# Aronszajn's intermediate Hamiltonians, which keep a few squares of a positive perturbation: one C–C π bond and one C–H σ bond of methylenecyclobutane with its H6–C1–C2–C3 dihedral at 0°

Methylenecyclobutane (C₅H₈, SMILES C=C1CCC1, with its heavy atoms numbered from the left), with its H6–C1–C2–C3 dihedral at 0°. Bond lengths in Å: C1–C2 1.32; C3–H9 1.09. We keep 4 electrons in 4 localized RHF/6-31G orbitals, and freeze the other 34. Filled in the mean field: 1 = σ(C3–H9), 2 = π(C1–C2). Empty: 3 = π*(C1–C2), 4 = σ*(C3–H9). The exchange integrals (pq|pq) listed below are rounded up, to keep the repulsion positive.

H = Σ h_pq E_pq + ½ Σ (pq|rs) (E_pq E_rs − δ_qr E_ps), where E_pq = a†_p↑ a_q↑ + a†_p↓ a_q↓. It is defined by these rounded integrals, in units of 10 millihartree, with h_pq = h_qp and (pq|rs) = (qp|rs) = (rs|pq). Any others are zero.
h11 = −177, h22 = −125, h33 = −95, h44 = −89, h12 = 3, h13 = 1, h14 = −4, h23 = 8, h24 = 1, h34 = −5
(11|11) = 68, (11|22) = 22, (11|33) = 23, (11|44) = 63, (22|22) = 45, (22|33) = 47, (22|44) = 22, (33|33) = 51, (33|44) = 23, (44|44) = 64
(12|12) = 1, (13|13) = 1, (14|14) = 16, (23|23) = 14, (24|24) = 1, (34|34) = 1
(11|12) = 1, (11|13) = −4, (11|23) = −4, (11|24) = −2, (11|34) = −1, (22|13) = 2, (22|14) = 2, (22|24) = 1, (33|12) = −1, (33|13) = 2, (33|14) = 3, (33|23) = −2, (33|24) = 1, (44|12) = 1, (44|13) = −3, (44|14) = −1, (44|23) = −4, (44|24) = −2, (44|34) = −1
(12|14) = −1, (12|23) = 1, (14|23) = −1, (14|24) = 1, (14|34) = −1, (23|34) = 1

Proved bounds are rounded outwards, and the gaps between them come from the printed numbers. Means, estimates and other approximate numbers below are rounded one at a time, so a list of them can miss its exact total in the last digit, and one that shows as zero may just be small.

Let E be the lowest energy of 4 electrons in a singlet. The plan is to write H = B + V, where B's spectrum is known and V is positive, and then to keep just enough of V. We use the whole space to decide what to keep. But the proof needs V's action on only a few states, so it also works when there are infinitely many, provided that B has only finitely many levels, and no continuum, below E. Write n1 = E_11, T12 = E_12 + E_21 and so on.

## A trial state

H is small enough to diagonalize numerically, so we use the ground state and its energy to choose a short trial state, allowing up to nine configurations and 30 determinants in all. For an upper bound, mix these configurations, where |2↑0↓⟩ means a†_1↑ a†_1↓ a†_2↑ a†_4↓ acting on the vacuum, and so on:
φ1 = |2200⟩
φ2 = |2020⟩
φ3 = |0202⟩
φ4 = |0022⟩
φ5 = |2↑0↓⟩ − |2↓0↑⟩
φ6 = |20↑↓⟩ − |20↓↑⟩
φ7 = |↑↓02⟩ − |↓↑02⟩
φ8 = |↑↑↓↓⟩ − |↑↓↑↓⟩ − |↓↑↓↑⟩ + |↓↓↑↑⟩
The determinant |2200⟩ has the energy −2·177 − 2·125 + 68 + 45 + 4·22 − 2·1 = −405. By the Slater–Condon rules, the lower triangle of ⟨φi|H + 405|φj⟩ is
φ1: 0
φ2: 14, 70
φ3: 16, 0, 172
φ4: 0, 16, 14, 242
φ5: −2, 2, 2, 0, 162
φ6: 0, −14, 0, 0, −8, 228
φ7: −2, 0, 8, 0, 6, 2, 330
φ8: −4, −4, −4, −4, 2, −4, 14, 588
Take ψ = 200 φ1 − 39 φ2 − 19 φ3 + 4 φ4 + 3 φ5 − 2 φ6 + 2 φ7 + φ8. Then ⟨ψ|H + 405|ψ⟩ = −178828 and ⟨ψ|ψ⟩ = 41936, so E ≤ −405 − 178828/41936 ≤ −409.26.

## Choosing the solvable part

Taking V to be the whole repulsion would leave a lowest energy of about −609, which is far too low. So put only the repulsion of the density's fluctuation into V. That is ½ Σ (pq|rs) δE_pq δE_rs, with each δE measured from its mean in φ1, and an exact Cholesky factorization shows that it is a sum of squares. What it leaves of H is
−314 − 40 n1 − 21.5 n2 + 11.5 n3 + 40 n4 + 4 T12 − 2 T13 + 0.5 T14 + T23 − 0.5 T24 − 6.5 T34
Squaring a_p ± a_q and its adjoint bounds each ±T_pq by n_p + n_q, by 4 − n_p − n_q, and so by 2. Use the first if φ1 has fewer than two electrons in p and q, the second if it has more, and otherwise 2. Putting those squares into V too leaves
B = −338 − 36 n1 − 17.5 n2 + 5 n3 + 33.5 n4

From here on, measure energies from −405, so that the upper bound from ψ is −4.26. With the occupations written in a row, the lowest of B's 20 singlet levels are
−40 for 2200, −17.5 for 2110, 1 for 1210, 5 for 2020, 11 for 2101
Each square that we keep will have rank one, so adding it to B can lift only one level past a given energy. So a tight bound needs a square for each level of B below E. If no level lies between E and the energy of ψ, that is two squares.

## Keeping one square

Since V = H − B is positive, the Cauchy–Schwarz inequality gives V ≥ V|ψ⟩⟨ψ|V/⟨ψ|V|ψ⟩. More generally, for several states u,
V ≥ Σ V|u_j⟩ (S⁻¹)_jk ⟨u_k|V, with S_jk = ⟨u_j|V|u_k⟩,
because the difference is (1 − R)† V (1 − R), for R = Σ |u_j⟩ (S⁻¹)_jk ⟨u_k|V. Call B plus the right-hand side H′. It acts on each u just as H does, so it is best to start with a good trial state.
For the normalized ψ, V has a mean of about 32.8, and Vψ has a length of about 36.2, with 93% of its weight on 2200 and 6.5% on 0202, leaving out any smaller parts.

The lowest levels of H′ are now about −17.51, −4.34 and 1.03. In its lowest state, the part of V that has been left out has a mean of about 65.45.

## The second square

Let w be the lowest state of H′, normalized, and V′ the part of V that is left out. Adding a state χ to the u raises the energy of w by ⟨χ|V′|w⟩²/⟨χ|V′|χ⟩, but the lowest level can't rise past the present second one. For each new square, we evaluate that formula for every configuration of up to six determinants that the u don't already span. The leading candidates are those in the top three, either by that formula or by their weight in w. Here are the leading candidates out of 20 configurations, with computed values.

|2200⟩: weight 0.001 in w, raises its energy by 0.09, new lowest level −17.48
|2↑↓0⟩ − |2↓↑0⟩: weight 0.999 in w, raises its energy by 65.44, new lowest level −4.36
|2↑0↓⟩ − |2↓0↑⟩: weight 0.000 in w, raises its energy by 0.69, new lowest level −17.31
|0202⟩: weight 0.000 in w, raises its energy by 0.00, new lowest level −17.51
|0↑↓2⟩ − |0↓↑2⟩: weight 0.000 in w, raises its energy by 2.60, new lowest level −16.00

Take χ1 = |2↑↓0⟩ − |2↓↑0⟩. For the normalized χ1, V has a mean of about 65.5, and Vχ1 has a length of about 68.0, with 93% of its weight on 2110 and 5.5% on 0112, leaving out any smaller parts.

The lowest levels of H′ are now about −4.36, 0.99 and 5.37. In its lowest state, the part of V that has been left out has a mean of about 0.65.
The lowest level is now within about 12% of the upper bound, which is our rule for stopping.

## Proving the bound

Completing squares in two different orders shows that the number of levels of H′ below L is the number of levels of B below L, less the number of negative eigenvalues of the Weinstein–Aronszajn matrix
W_jk = S_jk + ⟨u_j|V (B − L)⁻¹ V|u_k⟩.
Take L = −4.36, which has two levels of B below it. With the states as written, and not normalized, the lower triangle of W is about
ψ: −991
χ1: −682, −506
Gaussian elimination in exact arithmetic, on the unrounded matrix, gives pivots of about −991 and −36, of which two are negative. So H′ has no level below L, and E ≥ −405 − 4.36 = −409.36.

## Result

So −409.36 ≤ E ≤ −409.26 is proved for this Hamiltonian. The window is 0.10 wide (about 1.0 millihartree), against the 4.26 by which the upper bound lies below the mean-field determinant. Diagonalizing in floating point gives E ≈ −409.29, which isn't part of the proof.

# The same method for 3 electrons in 4 orbitals of the radical cation of vinyl chloride with its C1–C2 bond stretched to 1.60 Å

C₂H₃Cl⁺, the radical cation of vinyl chloride (SMILES C=CCl, with its heavy atoms numbered from the left), with its C1–C2 bond stretched from 1.37 to 1.60 Å. We keep 3 electrons in 4 localized ROHF/6-31G orbitals of the doublet, and freeze the other 28. Filled in the mean field: 1 = σ(C1–C2). Half filled: 2 = π(C1–C2). Empty: 3 = π*(C1–C2), 4 = σ*(C1–C2). The exchange integrals (pq|pq) listed below are rounded up, to keep the repulsion positive.

H = Σ h_pq E_pq + ½ Σ (pq|rs) (E_pq E_rs − δ_qr E_ps), where E_pq = a†_p↑ a_q↑ + a†_p↓ a_q↓. It is defined by these rounded integrals, in units of 10 millihartree, with h_pq = h_qp and (pq|rs) = (qp|rs) = (rs|pq). Any others are zero.
h11 = −214, h22 = −150, h33 = −137, h44 = −131, h14 = −1, h23 = −2
(11|11) = 67, (11|22) = 45, (11|33) = 47, (11|44) = 62, (22|22) = 42, (22|33) = 40, (22|44) = 45, (33|33) = 46, (33|44) = 47, (44|44) = 62
(12|12) = 5, (13|13) = 3, (14|14) = 16, (23|23) = 13, (24|24) = 3, (34|34) = 4
(11|14) = −2, (22|14) = 4, (22|23) = 6, (33|14) = −4, (33|23) = −3, (44|14) = 1, (44|23) = 2
(12|13) = −1, (12|24) = 1, (12|34) = 3, (13|24) = 2, (13|34) = −1, (14|23) = 11

Let E be the lowest energy of 3 electrons in a doublet.

## A trial state

H is small enough to diagonalize numerically, so we use the ground state and its energy to choose a short trial state, allowing up to nine configurations and 30 determinants in all. For an upper bound, mix these configurations, where |2↑00⟩ means a†_1↑ a†_1↓ a†_2↑ acting on the vacuum, and so on:
φ1 = |2↑00⟩
φ2 = |↑0↑↓⟩ − |↓0↑↑⟩
φ3 = |0↑02⟩
φ4 = |0↑20⟩
φ5 = |↑↑0↓⟩ − 2|↑↓0↑⟩ + |↓↑0↑⟩
φ6 = |02↑0⟩
The determinant |2↑00⟩ has the energy −2·214 − 150 + 67 + 2·45 − 5 = −426. By the Slater–Condon rules, the lower triangle of ⟨φi|H + 426|φj⟩ is
φ1: 0
φ2: −20, 225
φ3: 16, −19, 163
φ4: 3, 5, 4, 115
φ5: −3, 3, 3, 0, 426
φ6: 1, −2, 0, −1, −3, 98
Take ψ = 200 φ1 + 16 φ2 − 17 φ3 − 5 φ4 + φ5 − 2 φ6. Then ⟨ψ|H + 426|ψ⟩ = −126070 and ⟨ψ|ψ⟩ = 40836, so E ≤ −426 − 126070/40836 ≤ −429.08.

## Choosing the solvable part

Taking V to be the whole repulsion would leave a lowest energy of about −578, which is far too low. So put only the repulsion of the density's fluctuation into V. That is ½ Σ (pq|rs) δE_pq δE_rs, with each δE measured from its mean in φ1, and an exact Cholesky factorization shows that it is a sum of squares. What it leaves of H is
−245 − 80.5 n1 − 49.5 n2 − 36 n3 − 4.5 n4 − 0.5 T14 + 3 T23
Squaring a_p ± a_q and its adjoint bounds each ±T_pq by n_p + n_q, by 4 − n_p − n_q, and so by 2. Use the first if φ1 has fewer than two electrons in p and q, the second if it has more, and otherwise 2. Putting those squares into V too leaves
B = −246 − 80.5 n1 − 52.5 n2 − 39 n3 − 4.5 n4

From here on, measure energies from −426, so that the upper bound from ψ is −3.08. With the occupations written in a row, the lowest of B's 20 doublet levels are
−33.5 for 2100, −20 for 2010, −5.5 for 1200, 8 for 1110 (two states), 14.5 for 2001, 21.5 for 1020
Each square that we keep will have rank one, so adding it to B can lift only one level past a given energy. So a tight bound needs a square for each level of B below E. If no level lies between E and the energy of ψ, that is three squares.

## Keeping one square

For the normalized ψ, V has a mean of about 28.1, and Vψ has a length of about 32.7, with 85% of its weight on 2100, 10% on 0102 and 4.7% on 1011, leaving out any smaller parts.

The lowest levels of H′ are now about −20.00, −5.50 and −3.21. In its lowest state, the part of V that has been left out has a mean of about 38.99.

## The second square

Here are the leading candidates out of 20 configurations, with computed values.

|2↑00⟩: weight 0.000 in w, raises its energy by 0.66, new lowest level −19.60
|20↑0⟩: weight 1.000 in w, raises its energy by 38.99, new lowest level −5.50
2|↑↑0↓⟩ − |↑↓0↑⟩ − |↓↑0↑⟩: weight 0.000 in w, raises its energy by 4.04, new lowest level −17.78
2|↑0↑↓⟩ − |↑0↓↑⟩ − |↓0↑↑⟩: weight 0.000 in w, raises its energy by 1.48, new lowest level −19.12
|00↑2⟩: weight 0.000 in w, raises its energy by 5.45, new lowest level −16.12

Take χ1 = |20↑0⟩. For the normalized χ1, V has a mean of about 39.0, and Vχ1 has a length of about 45.7, with 73% of its weight on 2010, 12% on 0012, 9.3% on 1101 and 4.1% on 1011, leaving out any smaller parts.

The lowest levels of H′ are now about −5.50, −3.22 and 8.00. In its lowest state, the part of V that has been left out has a mean of about 44.50.

## The third square

|2↑00⟩: weight 0.000 in w, raises its energy by 0.00, new lowest level −5.50
|200↑⟩: weight 0.000 in w, raises its energy by 0.04, new lowest level −5.49
|↑200⟩: weight 1.000 in w, raises its energy by 44.50, new lowest level −3.22
|↑020⟩: weight 0.000 in w, raises its energy by 3.16, new lowest level −4.51
|0↑↓↑⟩ − |0↓↑↑⟩: weight 0.000 in w, raises its energy by 3.05, new lowest level −3.88

Take χ2 = |↑200⟩. For the normalized χ2, V has a mean of about 44.5, and Vχ2 has a length of about 49.4, with 81% of its weight on 1200, 8.4% on 0111, 6.9% on 1020 and 1.7% on 1110, leaving out any smaller parts.

The lowest levels of H′ are now about −3.22, 7.54 and 8.00. In its lowest state, the part of V that has been left out has a mean of about 0.07.
The lowest level is now within about 12% of the upper bound, which is our rule for stopping.

## Proving the bound

Take L = −3.22, which has three levels of B below it. With the states as written, and not normalized, the lower triangle of W is about
ψ: −265
χ1: 57.4, −43.4
χ2: 0, 0, −810
Gaussian elimination in exact arithmetic, on the unrounded matrix, gives pivots of about −265, −31 and −810, of which three are negative. So H′ has no level below L, and E ≥ −426 − 3.22 = −429.22.

## Result

So −429.22 ≤ E ≤ −429.08 is proved for this Hamiltonian. The window is 0.14 wide (about 1.4 millihartree), against the 3.08 by which the upper bound lies below the mean-field determinant. Diagonalizing in floating point gives E ≈ −429.17, which isn't part of the proof.

# The same method for one C–F σ bond and two lone pairs of difluorocarbene

Difluorocarbene (CF₂, SMILES F[C]F, with its heavy atoms numbered from the left). It lies in the yz plane. Bond lengths in Å: F1–C 1.30. We keep 6 electrons in 6 localized RHF/6-31G* orbitals, and freeze the other 18. Filled in the mean field: 1 = σ(F1–C), 2 = px(F1), 3 = p(F1). Empty: 4 = σ*(F1–C), 5 = outer p(F1), 6 = outer px(F1). Outer orbitals lie beyond the valence shells. The exchange integrals (pq|pq) listed below are rounded up, to keep the repulsion positive.

H = Σ h_pq E_pq + ½ Σ (pq|rs) (E_pq E_rs − δ_qr E_ps), where E_pq = a†_p↑ a_q↑ + a†_p↓ a_q↓. It is defined by these rounded integrals, in millihartree, with h_pq = h_qp and (pq|rs) = (qp|rs) = (rs|pq). Any others are zero.
h11 = −5203, h22 = −4529, h33 = −4619, h44 = −3007, h55 = −2336, h66 = −2357, h13 = −3, h14 = −828, h15 = −3, h26 = 904, h34 = 36, h35 = 952, h45 = −23
(11|11) = 981, (11|22) = 761, (11|33) = 774, (11|44) = 727, (11|55) = 634, (11|66) = 636, (22|22) = 836, (22|33) = 783, (22|44) = 575, (22|55) = 651, (22|66) = 710, (33|33) = 900, (33|44) = 577, (33|55) = 733, (33|66) = 674, (44|44) = 657, (44|55) = 500, (44|66) = 502, (55|55) = 645, (55|66) = 588, (66|66) = 647
(12|12) = 82, (13|13) = 79, (14|14) = 175, (15|15) = 22, (16|16) = 23, (23|23) = 42, (24|24) = 27, (25|25) = 18, (26|26) = 158, (34|34) = 26, (35|35) = 171, (36|36) = 19, (45|45) = 23, (46|46) = 24, (56|56) = 30
(11|13) = 1, (11|14) = 149, (11|26) = −171, (11|34) = −7, (11|35) = −182, (11|45) = 4, (22|13) = −1, (22|14) = 175, (22|15) = 1, (22|26) = −202, (22|34) = −8, (22|35) = −193, (22|45) = 4, (33|13) = −2, (33|14) = 195, (33|15) = 2, (33|26) = −196, (33|34) = −9, (33|35) = −233, (33|45) = 6, (44|13) = −1, (44|14) = 25, (44|15) = 1, (44|26) = −110, (44|34) = −3, (44|35) = −115, (44|45) = 2, (55|14) = 141, (55|15) = 1, (55|26) = −144, (55|34) = −6, (55|35) = −163, (55|45) = 3, (66|13) = −1, (66|14) = 141, (66|15) = 1, (66|26) = −155, (66|34) = −6, (66|35) = −155, (66|45) = 3
(12|16) = −19, (12|24) = 27, (12|36) = 1, (12|46) = −38, (12|56) = 1, (13|14) = −2, (13|15) = −21, (13|26) = 2, (13|34) = 34, (13|35) = 2, (13|45) = −37, (14|26) = −99, (14|34) = −4, (14|35) = −105, (14|45) = 3, (15|34) = −20, (15|35) = −1, (15|45) = 13, (16|23) = 1, (16|24) = −21, (16|46) = 13, (23|24) = −1, (23|25) = −11, (23|36) = −12, (23|56) = 29, (24|36) = 1, (24|46) = −14, (25|36) = 18, (25|56) = −4, (26|34) = 3, (26|35) = 128, (26|45) = −2, (34|35) = 4, (34|45) = −16, (35|45) = −3, (36|46) = −1, (36|56) = −5

Let E be the lowest energy of 6 electrons in a singlet.

## A trial state

H is small enough to diagonalize numerically, so we use the ground state and its energy to choose a short trial state, allowing up to nine configurations and 30 determinants in all. For an upper bound, mix these configurations, where |2↑↑0↓↓⟩ means a†_1↑ a†_1↓ a†_2↑ a†_3↑ a†_5↓ a†_6↓ acting on the vacuum, and so on:
φ1 = |222000⟩
φ2 = |2↑↑0↓↓⟩ − |2↑↓0↑↓⟩ − |2↓↑0↓↑⟩ + |2↓↓0↑↑⟩
φ3 = |022200⟩
φ4 = |↑2↑↓↓0⟩ + |↑2↓↑↓0⟩ − 2|↑2↓↓↑0⟩ − 2|↓2↑↑↓0⟩ + |↓2↑↓↑0⟩ + |↓2↓↑↑0⟩
φ5 = |↑↑2↓0↓⟩ + |↑↓2↑0↓⟩ − 2|↑↓2↓0↑⟩ − 2|↓↑2↑0↓⟩ + |↓↑2↓0↑⟩ + |↓↓2↑0↑⟩
φ6 = |220020⟩
φ7 = |202002⟩
φ8 = |202200⟩
φ9 = |220200⟩
The determinant |222000⟩ has the energy −2·5203 − 2·4529 − 2·4619 + 981 + 836 + 900 + 4·761 + 4·774 + 4·783 − 2·82 − 2·79 − 2·42 = −17119. By the Slater–Condon rules, the lower triangle of ⟨φi|H + 17119|φj⟩ is
φ1: 0
φ2: 476, 14682
φ3: 175, 0, 2752
φ4: 630, 960, 408, 38688
φ5: 594, 1038, 366, 1956, 38586
φ6: 171, 454, 0, 408, 0, 3385
φ7: 158, 454, 0, 0, 366, 0, 3383
φ8: 27, 0, 82, 0, −228, 0, 24, 1751
φ9: 26, 0, 79, −222, 0, 23, 0, 42, 1799
Take ψ = 500 φ1 − 14 φ2 − 29 φ3 − 7 φ4 − 6 φ5 − 22 φ6 − 20 φ7 − 7 φ8 − 6 φ9. Then ⟨ψ|H + 17119|ψ⟩ = −13754409 and ⟨ψ|ψ⟩ = 253614, so E ≤ −17119 − 13754409/253614 ≤ −17173.2.

## Choosing the solvable part

Taking V to be the whole repulsion would leave a lowest energy of about −30602, which is far too low. So put only the repulsion of the density's fluctuation into V. That is ½ Σ (pq|rs) δE_pq δE_rs, with each δE measured from its mean in φ1, and an exact Cholesky factorization shows that it is a sum of squares. What it leaves of H is
−14706 − 852 n1 − 350.5 n2 − 323.5 n3 + 285 n4 + 1245.5 n5 + 1232.5 n6 − 4 T13 + 79.5 T14 − 31 T26 − 2.5 T34 − 39.5 T35 + 0.5 T45
Squaring a_p ± a_q and its adjoint bounds each ±T_pq by n_p + n_q, by 4 − n_p − n_q, and so by 2. Use the first if φ1 has fewer than two electrons in p and q, the second if it has more, and otherwise 2. Putting those squares into V too leaves
B = −15027 − 848 n1 − 350.5 n2 − 319.5 n3 + 284.5 n4 + 1245 n5 + 1232.5 n6

From here on, measure energies from −17119, so that the upper bound from ψ is −54.2. With the occupations written in a row, the lowest of B's 175 singlet levels are
−944 for 222000, −340 for 221100, −309 for 212100, 188.5 for 122100, 264 for 220200, 295 for 211200
Each square that we keep will have rank one, so adding it to B can lift only one level past a given energy. So a tight bound needs a square for each level of B below E. If no level lies between E and the energy of ψ, that is three squares.

## Keeping one square

For the normalized ψ, V has a mean of about 850, and Vψ has a length of about 920, with 92% of its weight on 222000 and 1.9% on 211011, leaving out any smaller parts.

The lowest levels of H′ are now about −340.0, −309.0 and −59.6. In its lowest state, the part of V that has been left out has a mean of about 1064.0.

## The second square

Here are the leading candidates out of 170 configurations, with computed values.

|222000⟩: weight 0.000 in w, raises its energy by 0.0, new lowest level −340.0
|22↑↓00⟩ − |22↓↑00⟩: weight 1.000 in w, raises its energy by 1064.0, new lowest level −309.0
|22↑0↓0⟩ − |22↓0↑0⟩: weight 0.000 in w, raises its energy by 0.0, new lowest level −340.0
|20↑↓02⟩ − |20↓↑02⟩: weight 0.000 in w, raises its energy by 18.7, new lowest level −327.3
|↑2↓200⟩ − |↓2↑200⟩: weight 0.000 in w, raises its energy by 29.8, new lowest level −326.9

Take χ1 = |22↑↓00⟩ − |22↓↑00⟩. For the normalized χ1, V has a mean of about 1064, and Vχ1 has a length of about 1130, with 89% of its weight on 221100, 3.3% on 121200, 2.3% on 210111 and 2.0% on 201102, leaving out any smaller parts.

The lowest levels of H′ are now about −309.0, −59.6 and 190.2. In its lowest state, the part of V that has been left out has a mean of about 1040.0.

## The third square

|222000⟩: weight 0.000 in w, raises its energy by 0.0, new lowest level −309.0
|22↑0↓0⟩ − |22↓0↑0⟩: weight 0.000 in w, raises its energy by 0.0, new lowest level −309.0
|2↑2↓00⟩ − |2↓2↑00⟩: weight 1.000 in w, raises its energy by 1040.0, new lowest level −59.6
|2↑0↓20⟩ − |2↓0↑20⟩: weight 0.000 in w, raises its energy by 21.1, new lowest level −294.9
|↑↓2200⟩ − |↓↑2200⟩: weight 0.000 in w, raises its energy by 23.0, new lowest level −298.8

Take χ2 = |2↑2↓00⟩ − |2↓2↑00⟩. For the normalized χ2, V has a mean of about 1040, and Vχ2 has a length of about 1102, with 89% of its weight on 212100, 2.6% on 112200, 2.4% on 210120 and 2.4% on 201111, leaving out any smaller parts.

The lowest levels of H′ are now about −59.6, 190.2 and 264.0. In its lowest state, the part of V that has been left out has a mean of about 10.6.
The lowest level is now within about 12% of the upper bound, which is our rule for stopping.

## Proving the bound

Take L = −59.6, which has three levels of B below it. With the states as written, and not normalized, the lower triangle of W is about
ψ: −7561
χ1: 1470, −5753
χ2: 0, 0, −6434
Gaussian elimination in exact arithmetic, on the unrounded matrix, gives pivots of about −7561, −5468 and −6434, of which three are negative. So H′ has no level below L, and E ≥ −17119 − 59.6 = −17178.6.

## Result

So −17178.6 ≤ E ≤ −17173.2 is proved for this Hamiltonian. The window is 5.4 millihartree wide, against the 54.2 by which the upper bound lies below the mean-field determinant. Diagonalizing in floating point gives E ≈ −17175.9, which isn't part of the proof.